A moment hierarchy for spins 3/2 on a ring of 18

All 18 sites have spin s = 3/2. H = Σ J Sᵢ·Sⱼ over 18 bonds:
J = 1 on the path 1–2–…–18, 1–18
It has 6.9×10¹⁰ states and 36 site symmetries. Enclose its ground-state energy E₀.

Bounds are rounded outwards (lower ones down, upper ones up). Gaps and percentages come from the printed bounds.

Luttinger–Tisza. The matrix J has det(x − J) = (x + 2)(x + 1)²(x − 1)²(x − 2)(x³ − 3x + 1)²(x³ − 3x − 1)². Its lowest eigenvalue is −2, so J + μ ⪰ 0 for μ = 2. Then H + ½Σ μSᵢ² is a sum of squares, and E₀ ≥ −½Σ μ s(s+1) = −½(18×2×3.75) ≥ −67.500. With s² instead, unentangled states have ⟨H⟩ ≥ −40.500.

Or split H into solvable pieces and their symmetry images, and add up the minima. S(A) sums the spins on the sites A:
  0.5 S₁·S(2,18) ≥ −0.5×(3/2)×(3 + 1) = −3 [18 images]
Pairs in several pieces get their full J: 2×0.5 = 1 on 1–2 (and pairs equivalent by symmetry). So E₀ ≥ −18×3 = −54. Luttinger–Tisza's optimum would make 0.5 S₁·S(2,18) ≈ −3.75, below its minimum.

Matrix-product states of spin 0 keeping 10, 30, 100 and 300 multiplets (12 s) certify E₀ ≤ −50.929, −51.028, −51.031 and −51.030. From below, minimize ⟨H⟩ over moments that obey ⟨O†O⟩ ≥ 0 for O in a growing span of operators, and two commutator conditions that any ground state meets. Quadratics are Sᵢ·Sⱼ, Sᵢ×Sⱼ and the symmetric traceless tensors SᵢᵃSⱼᵇ (also with i = j). Gaps are relative to the best trial energy, −51.031:
  the identity and the 18 spins, which is Luttinger–Tisza with the best μ (9 moments, <0.1 s): E₀ ≥ −67.500, gap 32%
  + quadratics on the 18 bonds (51 moments, 0.1 s): E₀ ≥ −52.076, gap 2.0%
  + quadratics on 36 pairs within distance 2 (103 moments, 0.1 s): E₀ ≥ −51.888, gap 1.7%
  + quadratics on all 153 pairs (398 moments, 1 s): E₀ ≥ −51.477, gap 0.87%
  + ⟨[H, Sᵢ·Sⱼ×Sₖ]⟩ = 0 (398 moments, 0.9 s): E₀ ≥ −51.451, gap 0.82%
  + ⟨[O†, [H, O]]⟩ ≥ 0 (398 moments, 2 s): E₀ ≥ −51.354, gap 0.63%
  + Sᵢ(Sⱼ·Sₖ) and Sᵢ·Sⱼ×Sₖ on connected sites (551 moments, 2 s): E₀ ≥ −51.160, gap 0.25%
So −2.8423 ≤ E₀/18 ≤ −2.8350. Entanglement gains at least −40.5 + 51.031 = 10.531, and the enclosure's width, 0.129, is 1.2% of that.

The quadratics gain 16.023 in reaching −51.477. That bound falls to −52.294 (5% of the gain lost) without Sᵢ·Sⱼ, falls to −59.695 (51% of the gain lost) without Sᵢ×Sⱼ and falls to −51.481 (under 1% of the gain lost) without the tensors.

Uncertified mean ⟨Sᵢ·Sⱼ⟩ in the last relaxation (trial state in brackets):
  distance 1: −2.84 (−2.84) on 18 pairs like 1–2
  distance 2: 1.87 (1.89) on 18 pairs like 1–3
  distance 3: −1.61 (−1.64) on 18 pairs like 1–4
  distance 4: 1.36 (1.41) on 18 pairs like 1–5
  distance 5: −1.24 (−1.30) on 18 pairs like 1–6
  distance 6: 1.13 (1.20) on 18 pairs like 1–7
  distance 7: −1.08 (−1.15) on 18 pairs like 1–8
  distance 8: 1.04 (1.11) on 18 pairs like 1–9
  distance 9: −1.03 (−1.11) on 9 pairs like 1–10
The pieces' gap of 5.8% arises as the trial state's unrounded correlations give 0.5 S₁·S(2,18) ≈ −2.84 against −3.

With ⟨H⟩ at most the trial energy, quadratics and commutators certify that in any ground state ⟨Sᵢ·Sⱼ⟩, averaged over the 18 pairs like 1–3, is in [1.75, 1.96], out of [−3.75, 2.25]. Likewise S(S+1) ≤ 2.9, so the total spin is at most 1. As no loop is frustrated, Lieb–Mattis does better, and gives exactly 0.